Bounds without integrals for a quadratic-plus-quartic potential in two dimensions

(a) A particle in two dimensions has H = −∇² + V with V = 9r⁴ + r²/2 (ħ²/2m = 1). E₀ is its lowest energy. Enclose E₀ between the extremes of local energies.
(b) As in (a), with V = 9r⁴ + r².
(c) As in (a), with V = 9r⁴ + 9r².

Bounds are rounded outwards (lower ones down, upper ones up). Gaps and percentages come from the rounded numbers as printed.

(a) The ground state has no node, so work among radial states. Here ∇²ψ = ψ″ + ψ′/r, with weight r.

The positive function φ = exp(−∫W dr) has the local energy U = Hφ/φ = V + div W − W², where div W = W′ + W/r. Barta's inequality gives E₀ ≥ inf U. If φ has finite energy, its energy is an average of U, so E₀ ≤ sup U too.

With W = br² + ar, U = (9 − b²)r⁴ − 2abr³ + (1/2 − a²)r² + 3br + 2a, and inf U is largest near a = 2.33 and b = 1.03. For W = 7r²/8 + 19r/8,
  div W = 21r/8 + 19/4 and W² = 49r⁴/64 + 133r³/32 + 361r²/64
  U = 527r⁴/64 − 133r³/32 − 329r²/64 + 21r/8 + 19/4
  U − 55/12 = (r − 2/3)²(527r²/64 + 655r/96 + 149/504) + (5/4032)(r − 16/3)² ≥ 0
so E₀ ≥ 55/12 > 4.58.

The same form can make sup U small instead. For W = 3r² + r,
  div W = 9r + 2 and W² = 9r⁴ + 6r³ + r²
  U = −6r³ − r²/2 + 9r + 2
  241/40 − U = 6r³ + r²/2 − 9r + 161/40 = (r − 2/3)²(6r + 13/2) + 2(r − 3/4)² + 1/90 ≥ 0
so E₀ ≤ 241/40 < 6.03. Here φ = e^(−r³ − r²/2) decays.

So 4.58 ≤ E₀ ≤ 6.03, a gap of 29% of the zero-point energy. Numerically (uncertified) E₀ ≈ 5.033. On the same scale the lower bound misses it by 9.0%, and the upper by 20%.

(b) With W = br² + ar, U = (9 − b²)r⁴ − 2abr³ + (1 − a²)r² + 3br + 2a, and inf U is largest near a = 2.41 and b = 1.00. For W = r² + 12r/5,
  div W = 3r + 24/5 and W² = r⁴ + 24r³/5 + 144r²/25
  U = 8r⁴ − 24r³/5 − 119r²/25 + 3r + 24/5
  U − 24/5 = 8r⁴ − 24r³/5 − 119r²/25 + 3r = r(r − 2/3)²(8r + 73/15) + r(r − 137/150)² + 193r/67500 ≥ 0
so E₀ ≥ 24/5 = 4.8.

The same form can make sup U small instead. For W = 3r² + 3r/2,
  div W = 9r + 3 and W² = 9r⁴ + 9r³ + 9r²/4
  U = −9r³ − 5r²/4 + 9r + 3
  49/8 − U = 9r³ + 5r²/4 − 9r + 25/8 = (r − 1/2)²(9r + 25/4) + 4(r − 5/8)² ≥ 0
so E₀ ≤ 49/8 < 6.13. Here φ = e^(−r³ − 3r²/4) decays.

So 4.80 ≤ E₀ ≤ 6.13, a gap of 26% of the zero-point energy. Numerically (uncertified) E₀ ≈ 5.185. On the same scale the lower bound misses it by 7.4%, and the upper by 18%.

(c) With W = br² + ar, U = (9 − b²)r⁴ − 2abr³ + (9 − a²)r² + 3br + 2a, and inf U is largest near a = 3.55 and b = 0.697. For W = 7r²/12 + 43r/12,
  div W = 7r/4 + 43/6 and W² = 49r⁴/144 + 301r³/72 + 1849r²/144
  U = 1247r⁴/144 − 301r³/72 − 553r²/144 + 7r/4 + 43/6
  U − 176/25 = r(r − 3/5)²(1247r/144 + 559/90) + (223/450)(r − 1/2)² + 43r/4500 + 1/360 ≥ 0
so E₀ ≥ 176/25 = 7.04.

The same form can make sup U small instead. For W = 3r² + 3r,
  div W = 9r + 6 and W² = 9r⁴ + 18r³ + 9r²
  U = −18r³ + 9r + 6
  17/2 − U = 18r³ − 9r + 5/2 = 18r(r − 2/5)² + (72/5)(r − 5/12)² + 3r/25 ≥ 0
so E₀ ≤ 17/2 = 8.5. Here φ = e^(−r³ − 3r²/2) decays.

So 7.04 ≤ E₀ ≤ 8.50, a gap of 20% of the zero-point energy. Numerically (uncertified) E₀ ≈ 7.338. On the same scale the lower bound misses it by 4.1%, and the upper by 16%.